Bosons with frustrated hopping on the zigzag chain at fixed chemical potential: moment bootstrap

Each site of the infinite zigzag chain (short bonds join i to i + 1, and long bonds i to i + 2) holds any number of bosons, n = b†b. A site has 2 short bonds and 2 long bonds.
H = Σ_short (b_i†b_j + h.c.) + ¼ Σ_long (b_i†b_j + h.c.) + (3/2) Σ n_i(n_i − 1) − Σ n_i.
Bound e, the lowest energy per site over all particle numbers.

Bounds and proved ranges are rounded outwards (lower ends down, upper ends up). Gaps come from the rounded bounds.

For a first lower bound, dropping (b_i + b_j)†(b_i + b_j) ≥ 0 from every bond leaves (3/2)n(n − 1) − (7/2)n on each site. For n = 0, 1, 2, … this convex function starts 0, −7/2, −4, −3/2, 4, so e ≥ −4.

Trial states give the upper bounds −1.5936 from a mean-field product with ⟨n⟩ = 1.14 and |⟨b⟩| = 0.95; −1.7352 from a product of clusters of 4 sites; −1.7537, −1.8020, −1.8040 and −1.8042 from matrix-product states of bond dimension 2, 4, 8 and 12.

The bootstrap works with the moments of a large periodic lattice's ground state, which stays a ground state when averaged over the space group, complex conjugation and the global phase. Let 1 be a neighbour of site 0 across a short bond and 2 be a neighbour across a long bond, and average over the choices. Then
e = −⟨n⟩ + (3/2)⟨b†²b²⟩ + 2⟨b₀†b₁⟩ + ½⟨b₀†b₂⟩.
Minimizing this under constraints that the ground state obeys gives a lower bound. For any operators O, the matrix ⟨O†O′⟩ is positive (positivity), and ⟨[H, O]⟩ = 0 (stationarity). As no O can lower the energy, the matrix G(O, O′) = ½⟨O†[H, O′] + O′†[H, O]⟩ is positive too (stability). For example,
G(b, b) = ⟨n⟩ − 3⟨b†²b²⟩ − 2⟨b₀†b₁⟩ − ½⟨b₀†b₂⟩
G(b†, b†) = −1 + 5⟨n⟩ + 3⟨b†²b²⟩ + 2⟨b₀†b₁⟩ + ½⟨b₀†b₂⟩
G(n, n) = −2⟨b₀†b₁⟩ − ½⟨b₀†b₂⟩
G(b², b²) = −⟨b†²b²⟩ − 6⟨b†³b³⟩ − 4⟨b₀†²b₀b₁⟩ − ⟨b₀†²b₀b₂⟩
G(b†b², b†b²) = −2⟨b†²b²⟩ − 8⟨b†³b³⟩ − 3⟨b†⁴b⁴⟩ − 4⟨b₀†²b₀b₁⟩ − ⟨b₀†²b₀b₂⟩ − 2⟨b₀†³b₀²b₁⟩ − ½⟨b₀†³b₀²b₂⟩
G(b†², b†²) = 2 + 40⟨n⟩ + 37⟨b†²b²⟩ + 6⟨b†³b³⟩ + 8⟨b₀†b₁⟩ + 2⟨b₀†b₂⟩ + 4⟨b₀†²b₀b₁⟩ + ⟨b₀†²b₀b₂⟩
G(b, b†b²) = −2⟨b†²b²⟩ − 3⟨b†³b³⟩ − 2⟨b₀†²b₀b₁⟩ − ½⟨b₀†²b₀b₂⟩

The first rung is positivity for the operators 1, b₀², b₀³, and b, b† and n on site 0 and its 4 neighbours. Later rungs add stationarity and stability, which grow with the moments in use, and these groups of operators with their adjoints (not counting any that the first rung has):
hops (8 operators): b_i†b_j, n_j on bonds at site 0
far (48 operators): b within seven steps
two-step (20 operators): b_i†b_k for two-step paths that contain site 0, other than the hops
cubics (42 operators): b_i, n_i b_i, n_i b_j, b_i†b_j² on the hops' bonds
pairs (17 operators): b_i², b_i b_j there
quartics (25 operators): b_i†²b_i², b_i†²b_i b_j, n_i n_j there
integers: ⟨O†(n₀ − m)(n₀ − m − 1)O′⟩ is positive, for m = 0…3 and O of degree 2 or less
Each dual certificate is checked in interval arithmetic. Its residual is controlled by a priori bounds ⟨b†ᵏbᵏ⟩ ≤ 2.2, 2.6, 2.9, 4.0, … for k = 1, 2, …, which follow from G(bᵏ, bᵏ) ≥ 0.

Each row keeps the earlier constraints. Where there was a choice, the first column shows the gap that each candidate would leave, and the best was taken. Gaps to −1.8042 are relative to the size of the best trial state's hopping energy, which is 1.45.
gap if added | added | moments | largest matrix | e ≥ | gap | seconds (other candidates excluded)
– | first rung | 11 | 6 | −2.6667 | 59% | 0.02
– | stationarity and stability | 17 | 6 | −2.6667 | 59% | 0.03
hops 13%, far 59%, two-step 27%, cubics 16%, pairs 59%, quartics 44%, integers 48% | hops | 84 | 14 | −1.9953 | 13% | 0.06
far 13%, two-step 9.1%, cubics 9.3%, pairs 12%, quartics 6.1%, integers 13% | quartics | 221 | 39 | −1.8929 | 6.1% | 0.1
far 6.1%, two-step 3.0%, cubics 5.4%, pairs 6.1%, integers 5.9% | two-step | 407 | 59 | −1.8472 | 3.0% | 0.4
far 3.0%, cubics 2.5%, pairs 2.9%, integers 2.7% | cubics | 589 | 59 | −1.8408 | 2.5% | 1
far 2.5%, pairs 2.5%, integers 2.2% | integers | 610 | 59 | −1.8359 | 2.2% | 2
far 2.2%, pairs 2.1% | pairs | 610 | 59 | −1.8341 | 2.1% | 2
– | far | 1191 | 59 | −1.8336 | 2.0% | 5
The last rung has 175 stationarity equations. Its gap is 8.7%* without quartics, 6.7% without stability, 4.4% without two-step, 4.0% without hops, 2.5% without cubics, 2.5% without integers, 2.2% without stationarity, 2.2% without pairs and 2.1% without far. An asterisk means that the solver stalled short of the optimum, and the entry is the best that was certified with those constraints or some of them.

Some optimal moments of the first and last rungs follow. They are uncertified, and quantities at an optimum use their unrounded values. Extremizing a moment on the last rung, with the energy held below the best trial state's, proves a range for it. A dash marks a first-rung moment that isn't in e, or a range that wasn't calculated.
moment | first rung | last rung | proved range
⟨n⟩ | 1.33 | 1.16 | 1.01 to 1.31
⟨b†²b²⟩ | 0.44 | 0.53 | 0.29 to 0.78
⟨b₀†b₁⟩ | −1.33 | −0.89 | −1.04 to −0.66
⟨b₀†b₂⟩ | 1.333 | 0.646 | –
⟨n₀n₁⟩ | – | 1.189 | –
⟨b†³b³⟩ | – | 0.061 | –
At the last optimum, G(b, b†b²)² ≤ G(b, b) G(b†b², b†b²) reads 0.173² ≤ 1.04 × 0.774. The density is strictly between 1 and 2, which excludes a Mott insulator of integer filling. Maximizing e under the same constraints, with no trial state, gives e ≤ −1.0880. In all, −1.8336 ≤ e ≤ −1.8042. Fitted to the last rung's moments, the operator A ≈ b₀ + 0.64n₀b₀ + 0.69 Σ_short b_j + 0.44 Σ_long b_j − 0.0011n₀ Σ_short b_j − 0.058n₀ Σ_long b_j + 0.57 Σ_short n_j b_j + 0.0047 Σ_long n_j b_j has ⟨A†A⟩ = 0.013 before rounding, against 1.2 for its first term alone, so its square is a nearly tight constraint.

With stationarity, stability, hops, quartics and two-step added, at other chemical potentials:
coefficient of Σ n | e ≥ | trial state's e | ⟨n⟩
1/2 | −0.466 | −0.415 | 0.49 to 0.88
−1/4 | −1.074 | −1.036 | 0.75 to 1.06
−7/4 | −2.829 | −2.775 | 1.24 to 1.63
−5/2 | −4.011 | −3.948 | 1.49 to 1.89